The transverse-field Ising model on a Möbius ladder with 5 rungs, at Γ = 3

With Pauli matrices on 10 sites, H = C − Γ Σ Xᵢ and C = Σ J ZᵢZⱼ over 15 bonds:
J = 2 on 2–7, 3–8, 4–9, 5–6, 5–10, 6–7
J = 1 on 1–2, 1–10, 2–3, 3–4, 4–5, 7–8, 8–9, 9–10
J = −1 on 1–6
Bound the lowest energy E₀.

Bounds are rounded outwards (lower ones down, upper ones up), and the values g(b) are rounded down before they are summed. Errors come from the printed bounds.

C is least, −19, in 2 configurations, such as {1,3,5,7,9} down, which frustrates 1–6. So −19 − 10×3 = −49 ≤ E₀ ≤ −30, the energy with every X = 1. Give each site half of its bonds' energy, of size at most ½Σ|J|. Xᵢ anticommutes with that, so E₀ ≥ −√(3² + 1.5²) − 6×√(3² + 2²) − 3×√(3² + 2.5²) ≥ −36.703.

No off-diagonal element is positive, so E₀ ≥ min Hψ/ψ over configurations, for any ψ > 0 (Barta). Take ψ = r^(C/2) with r = 0.856. If flipping site i raises C by 2bᵢ, then Hψ/ψ = Σ g(bᵢ) with g(b) = −b/2 − 3×0.856ᵇ, which is at least −3.879 at b = 5, −3.611 at 4, −3.382 at 3, −3.199 at 2, −3.068 at 1, −3 at 0, −3.005 at −1, −3.095 at −2, −3.283 at −3, −3.588 at −4, −4.028 at −5. The worst configuration at each value of C:
C | configurations | down spins of the worst | Hψ/ψ
−19 | 2 | {1,3,5,7,9} | 2g(5) + 6g(4) + g(3) + g(1) ≥ −35.874
−17 | 2 | {3,5,7,9} | 3g(5) + 4g(4) + 2g(2) + g(−1) ≥ −35.484
−13 | 6 | {1,3,5,6,7,9} | 6g(4) + g(3) + 2g(1) + g(−3) ≥ −34.467
−11 | 34 | {2,4,6,8} | g(5) + 4g(4) + g(3) + g(2) + g(1) + g(−1) + g(−4) ≥ −34.565
−9 | 46 | {1,3,5,9} | g(5) + 4g(4) + g(2) + g(1) + g(0) + g(−1) + g(−5) ≥ −34.623
−7 | 58 | {3,5,9} | g(5) + 3g(4) + 2g(2) + g(1) + g(−1) + g(−2) + g(−5) ≥ −34.306
−5 | 106 | {2,4,8} | 4g(4) + g(2) + 2g(1) + 2g(−3) + g(−4) ≥ −33.933
−3 | 124 | {1,5,7} | 2g(5) + g(3) + 2g(2) + g(1) + 2g(−2) + 2g(−4) ≥ −33.972
−1 | 134 | {1,3,7} | g(5) + 2g(4) + g(2) + g(1) + g(−1) + 2g(−2) + g(−4) + g(−5) ≥ −34.179
1 | 134 | {1,3,9} | 2g(4) + 2g(2) + g(1) + 2g(0) + 3g(−5) ≥ −34.772
3 | 124 | {3,9} | 2g(4) + 2g(2) + g(−1) + 2g(−2) + g(−3) + 2g(−5) ≥ −34.154
5 | 106 | {1,2,8} | g(4) + 2g(2) + g(1) + g(−1) + 2g(−2) + g(−4) + 2g(−5) ≥ −33.916
7 | 58 | {1,5} | g(5) + g(2) + g(1) + g(−1) + 2g(−2) + 3g(−4) + g(−5) ≥ −34.133
9 | 46 | {1,3} | g(4) + g(1) + 2g(0) + 2g(−2) + g(−4) + 3g(−5) ≥ −34.541
11 | 34 | {2} | g(4) + g(1) + g(−1) + g(−2) + g(−3) + 4g(−4) + g(−5) ≥ −34.442
13 | 6 | {1,2} | g(2) + 2g(−1) + 2g(−2) + 3g(−4) + 2g(−5) ≥ −34.219
17 | 2 | {1} | g(1) + 2g(−2) + 4g(−4) + 3g(−5) ≥ −35.694
19 | 2 | {} | g(−1) + g(−3) + 6g(−4) + 2g(−5) ≥ −35.872
So Barta's bound is E₀ ≥ −35.874.

The eigenvector certifies −32.97471 ≤ E₀ ≤ −32.97470. It has mean X ≈ 0.88, and weight ≈ 0.065 on the 2 minima of C. Optimized Barta and Rayleigh bounds, with sizes counted after symmetry, and errors from that upper end relative to the 2.9747 that it gains below −30:
  log ψ ∝ C (1 parameter): −35.871 (97.4%) and −32.824 (5.1%)
  a weight per bond (8 parameters): −35.751 (93%) and −32.842 (4.5%)
  + ZᵢZⱼ at distance 2 (20 parameters, 0.1 s): −33.643 (22%) and −32.961 (0.46%)
  + all ZᵢZⱼ (25 parameters, 0.1 s): −33.305 (11%) and −32.9714 (0.11%)
  + any function of each bᵢ (31 parameters, 0.2 s): −33.155 (6.1%) and −32.9729 (0.061%)
Minimizing ⟨H⟩ subject only to ⟨O†O⟩ ≥ 0 needs no enumeration. It gives −33.240 (8.9%; 81 moments) with O spanned by 1 and single Paulis, −33.240 (8.9%; 178 moments) with bond ZZ too and −32.995 (0.68%; 1152 moments, 1 s) with all bond strings.

The two simple lower bounds at other fields, each retuned, with wC shared out among the sites and the rest bounded by C's minimum:
Γ | w | anticommutation ≥ | r | Barta ≥ | E₀ ≤
0.25 | 0.25 | −20.08 | 0.522 | −19.30 | −19.10
1 | 1 | −23.30 | 0.702 | −21.85 | −20.56
10 | 1 | −102.23 | 0.9516 | −101.95 | −100.82